Mean-field theory and entanglement in the transverse-field Ising model on a triangle

Each site has a spin ½ with Pauli matrices X, Y, Z, and a string is a product of these. Is the lowest energy of a product of single-site states also a lower bound on the lowest eigenvalue E₀?
  (a) H = −Z₁Z₂ − Z₁Z₃ − 2Z₂Z₃ − X₁ − X₂ − X₃
  (b) H = Z₁Z₂ + Z₁Z₃ + Z₂Z₃ − 2X₁ − 2X₂ − 2X₃
  (c) H = −Z₁Z₂ − Z₁Z₃ − Z₂Z₃ − 5X₁ − 5X₂ − 5X₃

Bounds are rounded outwards (lower ones down, upper ones up). Percentages come from the rounded numbers as printed.

(a) Such a product, with Bloch vectors (xᵢ, yᵢ, zᵢ), has the energy E = −z₁z₂ − z₁z₃ − 2z₂z₃ − x₁ − x₂ − x₃. Each vector has length at most 1, so with one Lagrange multiplier for each site,
  L = (9/4)(x₁² + z₁²) + 3(x₂² + z₂²) + 3(x₃² + z₃²) ≤ 33/4,
and completing the squares gives
  2E + L + 10/9 = (1/3)(3x₂ − 1)² + (1/3)(3x₃ − 1)² + (1/36)(9x₁ − 4)² + (1/3)(−z₁ + 3z₂ − 2z₃)² + (5/3)(−z₁ + z₃)² + (1/4)z₁².
So every product of single-site states, and every mixture of them, has E ≥ −(33/4 + 10/9)/2 = −337/72 ≥ −4.6806.

Now allow entanglement, and take the state (unnormalized, with Z = 1 on ↑):
  4|↑↑↑⟩ + |↑↑↓⟩ + |↑↓↑⟩ + |↑↓↓⟩ + |↓↑↑⟩ + |↓↑↓⟩ + |↓↓↑⟩ + 4|↓↓↓⟩ on sites 1, 2 and 3, with ⟨X₁⟩ = ⟨X₂⟩ = ⟨X₃⟩ = 10/19, ⟨Z₁Z₂⟩ = ⟨Z₁Z₃⟩ = ⟨Z₂Z₃⟩ = 15/19
This gives ⟨H⟩ = −15/19 − 15/19 − 2·(15/19) − 10/19 − 10/19 − 10/19 = −90/19 ≤ −4.7368. That is 1.2% deeper than the bound on products. So mean-field theory gives no lower bound, and every ground state is entangled.

On any set of mutually anticommuting strings P, Σ⟨P⟩² ≤ 1, because the operator Σ⟨P⟩P has the mean Σ⟨P⟩² and squares to that same number. These inequalities can be added with weights. The weighted sets
  3 × {Z₁Z₂, X₁}
  1 × {Z₁Z₃, X₁}
  2 × {Z₁Z₃, X₃}
  4 × {Z₂Z₃, X₂}
  2 × {Z₂Z₃, X₃}
add up to 3⟨Z₁Z₂⟩² + 3⟨Z₁Z₃⟩² + 6⟨Z₂Z₃⟩² + 4⟨X₁⟩² + 4⟨X₂⟩² + 4⟨X₃⟩² ≤ 12. By Cauchy–Schwarz, with each squared coupling divided by its coefficient in that sum,
  ⟨H⟩² ≤ 12·(1/3 + 1/3 + 4/6 + 1/4 + 1/4 + 1/4) = 25,
so all states have ⟨H⟩ ≥ −5.

Hence −5 ≤ E₀ ≤ −4.7368, a gap of 5.6% of the trial energy's depth below the spectrum's mean (at 0). Numerically (uncertified) E₀ ≈ −4.7588, so the lower bound has 92% of the slack.

(b) Here E = z₁z₂ + z₁z₃ + z₂z₃ − 2x₁ − 2x₂ − 2x₃. With
  L = 2(x₁² + z₁²) + 2(x₂² + z₂²) + 2(x₃² + z₃²) ≤ 6,
we have
  2E + L + 6 = 2(x₁ − 1)² + 2(x₂ − 1)² + 2(x₃ − 1)² + (1/2)(2z₁ + z₂ + z₃)² + (1/6)(3z₂ + z₃)² + (4/3)z₃².
So every product of single-site states has E ≥ −(6 + 6)/2 = −6.

Now allow entanglement, and take the state:
  2|↑↑↑⟩ + 3|↑↑↓⟩ + 3|↑↓↑⟩ + 3|↑↓↓⟩ + 3|↓↑↑⟩ + 3|↓↑↓⟩ + 3|↓↓↑⟩ + 2|↓↓↓⟩ on sites 1, 2 and 3, with ⟨X₁⟩ = ⟨X₂⟩ = ⟨X₃⟩ = 30/31, ⟨Z₁Z₂⟩ = ⟨Z₁Z₃⟩ = ⟨Z₂Z₃⟩ = −5/31
This gives ⟨H⟩ = −5/31 − 5/31 − 5/31 − 2·(30/31) − 2·(30/31) − 2·(30/31) = −195/31 ≤ −6.2903. That is 4.8% deeper than the bound on products, so the ground state is entangled.

The weighted sets
  1 × {Z₁Z₂, X₁}
  1 × {Z₁Z₃, X₃}
  1 × {Z₂Z₃, X₂}
add up to ⟨Z₁Z₂⟩² + ⟨Z₁Z₃⟩² + ⟨Z₂Z₃⟩² + ⟨X₁⟩² + ⟨X₂⟩² + ⟨X₃⟩² ≤ 3. By Cauchy–Schwarz,
  ⟨H⟩² ≤ 3·(1 + 1 + 1 + 4 + 4 + 4) = 45,
so all states have ⟨H⟩ ≥ −3√5 ≥ −6.7083.

Hence −6.7083 ≤ E₀ ≤ −6.2903, a gap of 6.6% of the trial energy's depth below the spectrum's mean (at 0). Numerically E₀ ≈ −6.2915, so the lower bound has over 99% of the slack.

(c) Here E = −z₁z₂ − z₁z₃ − z₂z₃ − 5x₁ − 5x₂ − 5x₃. With
  L = 5(x₁² + z₁²) + 5(x₂² + z₂²) + 5(x₃² + z₃²) ≤ 15,
we have
  2E + L + 15 = 5(x₁ − 1)² + 5(x₂ − 1)² + 5(x₃ − 1)² + (1/5)(5z₁ − z₂ − z₃)² + (3/10)(4z₂ − z₃)² + (9/2)z₃².
So every product of single-site states has E ≥ −(15 + 15)/2 = −15.

Now allow entanglement, and take the state:
  5|↑↑↑⟩ + 4|↑↑↓⟩ + 4|↑↓↑⟩ + 4|↑↓↓⟩ + 4|↓↑↑⟩ + 4|↓↑↓⟩ + 4|↓↓↑⟩ + 5|↓↓↓⟩ on sites 1, 2 and 3, with ⟨X₁⟩ = ⟨X₂⟩ = ⟨X₃⟩ = 72/73, ⟨Z₁Z₂⟩ = ⟨Z₁Z₃⟩ = ⟨Z₂Z₃⟩ = 9/73
This gives ⟨H⟩ = −9/73 − 9/73 − 9/73 − 5·(72/73) − 5·(72/73) − 5·(72/73) = −1107/73 ≤ −15.1643. That is 1.1% deeper than the bound on products, so the ground state is entangled.

The weighted sets
  1 × {Z₁Z₂, X₁}
  1 × {Z₁Z₃, X₃}
  1 × {Z₂Z₃, X₂}
add up to ⟨Z₁Z₂⟩² + ⟨Z₁Z₃⟩² + ⟨Z₂Z₃⟩² + ⟨X₁⟩² + ⟨X₂⟩² + ⟨X₃⟩² ≤ 3. By Cauchy–Schwarz,
  ⟨H⟩² ≤ 3·(1 + 1 + 1 + 25 + 25 + 25) = 234,
so all states have ⟨H⟩ ≥ −3√26 ≥ −15.2971.

Hence −15.2971 ≤ E₀ ≤ −15.1643, a gap of 0.88% of the trial energy's depth below the spectrum's mean (at 0). Numerically E₀ ≈ −15.1652, so the lower bound has over 99% of the slack.